Heat-bath dynamics of the Lifson–Roig helix–coil model

Each residue of an infinite chain is coil (c) or helical (h). A configuration's weight has a factor 3 for each h between two h's and 1/2 for each h that is next to a c. At rate 1 each site is redrawn given all the others. Bound the generator's gap Δ in equilibrium.

All bounds are rounded outwards (lower ones down, upper ones up). The percentage width comes from the printed bounds, as does the percentage after “at least”, which is rounded down.

Minus the generator is H = Σhᵢ, with projectors hᵢ = 1 − (conditional average over site i). In each context, with a dot for that site, the odds of c:h are
2:1 in cc·cc cc·ch cc·hc ch·cc ch·ch hc·cc hc·ch hc·hc
1:3 in cc·hh ch·hc hc·hh hh·cc hh·ch
1:18 in ch·hh hh·hc
1:108 in hh·hh

Path coupling gives Δ ≥ κ if a one-site difference between two copies always heals faster, by κ, than it spreads. It spreads to a neighbour at the difference of that neighbour's two flip rates. The worst contexts, one for each net rate:
context | healing rate | spreading rates at offsets −2,−1,1,2 | net
cchh·hchh | 1 | 5/12, 35/57, 5/12, 90/2071 | −107/218
cchh·hchc | 1 | 5/12, 35/57, 5/12, 15/76 | −49/76
ccch·hccc | 1 | 5/12, 5/12, 5/12, 5/12 | −2/3
ccch·hhcc | 1 | 5/12, 5/12, 35/57, 5/12 | −197/228
cchh·hhcc | 1 | 5/12, 35/57, 35/57, 5/12 | −121/114
So it fails.

H² is H plus anticommutators, and only nearby ones can be negative. They obey {hᵢ,hⱼ} ≥ −c(hᵢ + hⱼ), with c the largest canonical correlation below 1 between the two sites, given the rest. The leading cases at each distance, one for each nonzero value:
context | joint weights | c²
cc··hc | [[2,1], [1,3]] | 5²/(3·4·3·4) = 25/144
cc··hh | [[2,6], [1,18]] | 30²/(8·19·3·24) = 25/304
ch··hc | [[2,1], [1,18]] | 35²/(3·19·3·19) = 1225/3249
ch··hh | [[2,6], [1,108]] | 210²/(8·109·3·114) = 1225/8284
hh··hh | [[1,3], [3,324]] | 315²/(4·327·4·327) = 11025/190096
cc·h·cc | [[2,1], [1,3]] | 5²/(3·4·3·4) = 25/144
cc·h·hc | [[2,6], [1,18]] | 30²/(8·19·3·24) = 25/304
cc·h·hh | [[2,36], [1,108]] | 180²/(38·109·3·144) = 75/4142
ch·h·hc | [[1,3], [3,54]] | 45²/(4·57·4·57) = 0.0390
ch·h·hh | [[1,18], [3,324]] | 270²/(19·327·4·342) = 0.00858
hh·h·hh | [[1,18], [18,1944]] | 1620²/(19·1962·19·1962) = 0.00189
So c ≤ 35/57 and 5/12 at distances 1 and 2: H² ≥ (1 − 2Σc)H has coefficient −1.06 and fails.

The transfer matrix on cc, ch, hc, hh is [[2,2,0,0], [0,0,1,1], [2,2,0,0], [0,0,1,6]]/2. From x(4x³ − 16x² + 10x + 5) = 0 its top eigenvalue is 3.044, with left vector (1, 1, 2.044, 11.44) and right (1, 2.044, 1, 11.44). Unrounded, these give P(ccc) = 0.002416, P(cch) = 0.004938, P(chc) = 0.001208, P(chh) = 0.013821, P(hcc) = 0.004938, P(hch) = 0.010092, P(hhc) = 0.013821, P(hhh) = 0.948766.

Upper bounds. A test function Σₓe^(ikx)uₓ gives Δ ≤ f/S, its Dirichlet form over its variance, per site. Below, [w] is 1 where the string w occurs and 0 elsewhere. For u = [c] at k = 0, f sums probability × rate × |change|² over one direction of each move that contributes: c(h→c)c 0.00121 × 2/3 × 1; c(h→c)hc 0.000198 × 2/3 × 1; c(h→c)hh 0.0136 × 1/4 × 1; ch(h→c)c 0.000198 × 2/3 × 1; ch(h→c)hc 0.000196 × 1/4 × 1; ch(h→c)hh 0.0134 × 1/19 × 1; hh(h→c)c 0.0136 × 1/4 × 1; hh(h→c)hc 0.0134 × 1/19 × 1; hh(h→c)hh 0.922 × 1/109 × 1. S is the Fourier sum of the covariances at all distances, and both come from unrounded values. The best few distinct bounds from each length of string, with k the best multiple of π/2 or π/3 for each u:
u | mean | covariance at distance 0, 1, … | k | S | f | Δ ≤
[c] | 0.0224 | 0.0219, 0.00685, 0.00312 | 0 | 0.0463 | 0.0178 | 0.385
[ch] | 0.0150 | 0.0148, −0.000226, 0.000585 | 0 | 0.0161 | 0.0107 | 0.665
[hh] | 0.963 | 0.0360, 0.0222, 0.00857 | 0 | 0.110 | 0.0467 | 0.425
[chh] | 0.0138 | 0.0136, −0.000191, −0.000191 | 0 | 0.01263 | 0.008770 | 0.695
[hhh] | 0.949 | 0.0486, 0.0350, 0.0216 | 0 | 0.1906 | 0.08862 | 0.465
[hhhh] | 0.935 | 0.0607, 0.0472, 0.0340, 0.0209 | 0 | 0.2931 | 0.1459 | 0.498
Optimizing u on 3, 4, 5, 7, 9 sites (4, 8, 16, 64, 256 parameters, 0.7 s) gives Δ ≤ 0.382, 0.376, 0.374, 0.373, 0.372 at k = 0.

Lower bounds. Let εₘ be the least nonzero level of m consecutive terms with the worst fixed boundary. Terms more than 2 apart commute, so their products are ≥ 0, and ‖h‖ ≤ 1. Squaring the block and adding its translates, as Knabe did, then gives Δ ≥ (mεₘ − 2²)/(m − 2), which no length below makes positive. A semidefinite program also finds a γ for which H² − γH splits into positive m-term pieces and positive distant products, so Δ ≥ γ.
m | largest matrix | εₘ ≥ | that boundary | unknowns in the program | γ | seconds
3 | 8 | 0.3639 | ch…hc | 96 | 0.131 | 0.09
4 | 16 | 0.3146 | cc…hc | 448 | 0.215 | 0.2
5 | 32 | 0.2764 | cc…cc | 1920 | 0.289 | 2
6 | 64 | 0.2552 | cc…cc | 7936 | 0.338 | 87
7 | 128 | 0.2543 | cc…cc | – | not run | 0.1
8 | 256 | 0.2621 | cc…cc | – | not run | 0.6

So 0.338 ≤ Δ ≤ 0.372, a width of 9.1% of the upper bound. The level ε₈ ≤ 0.2622, with 3, 9, 17, 21, 21, 17, 9, 3% of its energy on successive terms (averaged over its degenerate states), lies at least 22% below Δ: the ends put it inside the bulk gap.